Ground-state bootstrap of two coupled Kerr oscillators with one-photon driving

Bosonic modes a and b have, with no cut-off on the number of quanta,
  H = a†²a² + 2a†a − 0.5(a† + a) + 0.5b†²b² − 3b†b − (a†²b + b†a²).
Bound its lowest eigenvalue E₀ on both sides.

Bounds, including derived ones, are rounded outwards (lower ones down, upper ones up). Widths and growth factors come from the printed numbers.

Means are taken in a ground state, averaged over complex conjugation, so they are real. The equations of motion are
  [a, H] = 2a†a² − 2a†b + 2a − 0.5
  [b, H] = b†b² − a² − 3b
Stationarity, ⟨[O, H]⟩ = 0, gives
  O = a: 2⟨a†a²⟩ − 2⟨b†a⟩ + 2⟨a⟩ − 0.5 = 0
  O = b: ⟨b†b²⟩ − ⟨a²⟩ − 3⟨b⟩ = 0
  O = a²: 4⟨a†a³⟩ − 4⟨a†ab⟩ + 6⟨a²⟩ − ⟨a⟩ − 2⟨b⟩ = 0
  O = a†b: −2⟨a†b†a²⟩ + ⟨b†²ab⟩ − ⟨a†a²⟩ + 2⟨b†ab⟩ − 5⟨b†a⟩ + 0.5⟨b⟩ = 0
  O = ab: 2⟨a†a²b⟩ + ⟨b†ab²⟩ − ⟨a³⟩ − 2⟨b†²a⟩ − ⟨ab⟩ − 0.5⟨b⟩ = 0
No operator lowers the ground energy, so ⟨O†[H, O]⟩ ≥ 0:
  O = a: −2⟨a†²a²⟩ + 2⟨b†a²⟩ − 2⟨a†a⟩ + 0.5⟨a⟩ ≥ 0
  O = a†: 2⟨a†²a²⟩ − 2⟨b†a²⟩ + 6⟨a†a⟩ − 0.5⟨a⟩ + 2 ≥ 0
  O = b: −⟨b†²b²⟩ + ⟨b†a²⟩ + 3⟨b†b⟩ ≥ 0
  O = b†: ⟨b†²b²⟩ − ⟨b†a²⟩ − ⟨b†b⟩ − 3 ≥ 0
  O = a†a: 4⟨b†a²⟩ + 0.5⟨a⟩ ≥ 0
  O = a†b: 2⟨a†²b†a²b⟩ − ⟨a†b†²ab²⟩ + ⟨a†b†a³⟩ − 2⟨b†²a²b⟩ + 9⟨a†b†ab⟩ − ⟨b†²b²⟩ + ⟨b†a²⟩ − 0.5⟨b†ab⟩ + 5⟨b†b⟩ ≥ 0

By themselves, squares O†O with O above degree 2 add nothing, since their leading terms can't cancel. They count in the rows that impose both ⟨O†O⟩ ≥ 0 and ⟨O†[H, O]⟩ ≥ 0. The table has the least and greatest ⟨H⟩ that the constraints allow, for all O up to a degree, from exactly checked semidefinite duals. The width between them is relative to 1.70, the best upper bound's gain over the best coherent state, whose energy is about −6.134.

constraints | free moments | lower | upper | width | seconds
squares only | 37 | −8.02 | none | — | 0.05
both, degree 2 | 55 | −8.02 | −2.78 | 3.1 | 0.2
both, degree 3 | 126 | −7.855 | −7.44 | 0.24 | 2
both, degree 4 | 236 | −7.8429 | −7.814 | 0.017 | 31

A trial state with 30 oscillator states a mode gives E₀ ≤ −7.8330. With constraints left out at degree 3, each bound's distance from the opposite end of the best interval, [−7.8429, −7.8330], grows by the factor in brackets:

restriction | lower | upper
O above degree 2 only annihilates | −8.01 (×8.0) | −2.99 (×12)
O above degree 2 has at most one creation operator | −7.911 (×3.5) | −3.28 (×11)
no O above degree 2 mixes modes | −7.97 (×6.2) | −6.47 (×3.4)
⟨O†[H, O]⟩ ≥ 0 only to degree 2, stationarity kept | −7.868 (×1.6) | −3.32 (×11)
⟨O†O⟩ only to degree 2 | −8.00 (×7.6) | −6.45 (×3.5)

With ⟨H⟩ at most the trial state's energy, the constraints bound other means, beside uncertified values.

mean of | certified at degree 3 | an optimum with squares only
a†a | [0.83, 0.98] | 0.83
b†b | [3.91, 4.16] | 4.06
a†²a² | [1.09, 1.31] | 1.32
a† + a | [1.39, 1.74] | 1.09
a†² + a² | [1.17, 1.66] | 0.95
a†b + b†a | [2.44, 3.23] | 1.78
a†b† + ab | [1.20, 1.75] | 0.68
a†b†ab | [2.83, 3.52] | 3.21

The best coherent state, rounded to a = 1.1 and b = 1.9, gives E₀ ≤ −6.127. On the Fock states |0, 4⟩, |0, 5⟩, |1, 4⟩, |2, 3⟩, |2, 4⟩,
  H = [−6, 0, −0.5, −2√2, 0; 0, −5, 0, 0, −√10; −0.5, 0, −4, 0, −0.5√2; −2√2, 0, 0, 0, 0; 0, −√10, −0.5√2, 0, 0],
and the vector (1, 0.06, 0.17, 0.39, 0.04) gives E₀ ≤ −7.19. The ratio ⟨a†²a²⟩/⟨a†a⟩² is in [1.13, 1.91], so the quanta are bunched.